27 particles with the Coulomb repulsion 1/r in a periodic 3D cell

27 identical classical particles lie in a periodic cell of volume 27, which is a 1 : 1 : 2 box. They and their images interact by v(r) = 1/r, in a uniform neutralizing background. Enclose e₀, the least value of the energy per particle e.

Bounds, including those on the frustration, are rounded outwards (lower ones down, upper ones up). Gaps come from the printed bounds.

The edges are 2.381, 2.381, 4.762, and the wave exp(2πik·x) with indices (n₁ n₂ n₃) has k² = q/22.679, where q = 4n₁² + 4n₂² + n₃². Take Ewald's split v = s + w with s = erfc(√π r)/r, and let a hat denote the Fourier transform. Then e = b + ½ Σ s(r) + ½ Σ m ŵ(k). The first sum is over a particle's partners and images, averaged over particles, and the second over k ≠ 0, with m = |Σ exp(2πik·x)|²/729. The constant is b = [−ŝ(0) − w(0)]/2 = −1.5. Both sums are nonnegative, and a particle's own images give 2.01×10⁻⁹, so e₀ ≥ −1.5000.

A Bravais lattice fits if its reciprocal basis has integer indices with determinant ±27. The best found are:
basis | q | first three r (partners) | ½ Σ s | ½ Σ m ŵ | e, at most
(1 1 4) (2 −1 −2) (1 −2 3) | 24, 24, 29 | 1.043 (2), 1.076 (2), 1.109 (2) | 0.0287 | 0.0326 | −1.4387
(2 −1 −1) (1 1 4) (2 2 −1) | 21, 24, 33 | 0.99 (2), 1.091 (4), 1.122 (2) | 0.0322 | 0.0375 | −1.4303
(2 −1 −2) (1 2 2) (0 2 −3) | 24, 24, 25 | 0.986 (2), 1.043 (2), 1.076 (2) | 0.0332 | 0.0366 | −1.4302
(1 1 4) (1 −2 −2) (1 1 −5) | 24, 24, 33 | 0.916 (2), 1.122 (2), 1.212 (8) | 0.0362 | 0.0377 | −1.4261
None of 304 numerical descents beats the first.

Following Delsarte and Yudin, move a function g(x) = Σ g_k cos(2πk·x)/27 from the first sum to the second. Both stay nonnegative if g lies below s summed over images and g_k ≥ −ŵ(k), and the bound rises by [g₀ − g(0)]/2. Linear programs find g, and Taylor bounds on boxes prove the inequality. Gaps are relative to the 0.0613 between b and the upper bound. Unused waves have g_k = 0, so their ½ Σ m ŵ is dropped, which is listed for the best trial on the same scale. The relaxed (dual) optimum can give an unused wave an impossible m ≤ −0.002, and the first with k² < 5.5 is named.
q up to | waves | lower bound | gap | dropped | violated | seconds
8 | 28 | −1.4971 | 95% | 53% | m(0 0 3) = −0.76 | 0.4
16 | 60 | −1.4808 | 69% | 53% | m(1 1 3) = −0.23 | 0.3
25 | 150 | −1.4696 | 50% | 18% | m(2 1 4) = −0.072 | 0.6
53 | 418 | −1.4443 | 9.1% | 0.12% | m(3 1 4) = −0.19 | 1.3
81 | 790 | −1.4431 | 7.2% | under 0.1% | m(3 3 4) = −0.12 | 2.6
109 | 1228 | −1.4429 | 6.9% | under 0.1% | m(2 2 9) = −0.064 | 5.6
So −1.4429 ≤ e₀ ≤ −1.4387.

Some waves of the best certificate, with m averaged over those related by symmetry (uncertified; 0 means zero within the solvers' tolerance):
indices | number | q | k | ŵ | ŵ + g_k | m, relaxed | m, trial
(0 0 1) | 2 | 1 | 0.210 | 6.28 | 6.32 | 0 | 0
(0 0 2) | 2 | 4 | 0.420 | 1.04 | 1.05 | 0 | 0
(1 0 0) | 4 | 4 | 0.420 | 1.04 | 1.04 | 0 | 0
(0 0 4) | 2 | 16 | 0.840 | 0.0492 | 0.0361 | 0 | 0
(1 1 3) | 8 | 17 | 0.866 | 0.0403 | 0.0228 | 0 | 0
(2 0 1) | 8 | 17 | 0.866 | 0.0403 | 0.0196 | 0 | 0
(1 0 4) | 8 | 20 | 0.939 | 0.0226 | 0.00974 | 0 | 0
(2 0 2) | 8 | 20 | 0.939 | 0.0226 | 0.00628 | 0 | 0
(2 1 0) | 8 | 20 | 0.939 | 0.0226 | 0.0038 | 0 | 0
(2 1 1) | 16 | 21 | 0.962 | 0.0187 | 0.0020 | 0 | 0
(1 1 4) | 8 | 24 | 1.029 | 0.0108 | 0.0016 | 0 | 0.25
(2 1 2) | 16 | 24 | 1.029 | 0.0108 | 0 | 0.072 | 0.13
(0 0 5) | 2 | 25 | 1.050 | 0.00905 | 0.0011 | 0 | 0
(2 0 3) | 8 | 25 | 1.050 | 0.00905 | 0 | 0.24 | 0
(1 0 5) | 8 | 29 | 1.131 | 0.00448 | 0 | 0.069 | 0
(2 1 3) | 16 | 29 | 1.131 | 0.00448 | 0 | 0.21 | 0.13
(2 0 4) | 8 | 32 | 1.188 | 0.00268 | 0 | 0.18 | 0
(2 2 0) | 4 | 32 | 1.188 | 0.00268 | 0 | 0.22 | 0
(1 1 5) | 8 | 33 | 1.206 | 0.00226 | 0 | 0.037 | 0.25
(2 2 1) | 8 | 33 | 1.206 | 0.00226 | 0 | 0.16 | 0.25
Over all waves, and from unrounded values, the trial's ½ Σ (ŵ + g_k) m is 55% of the gap, with 39% from (1 1 4), and its pairs' s − g is the rest.

The infinite bcc crystal has e = −1.44423. This cell provably frustrates it, by between 0.0013 and 0.0056 per particle.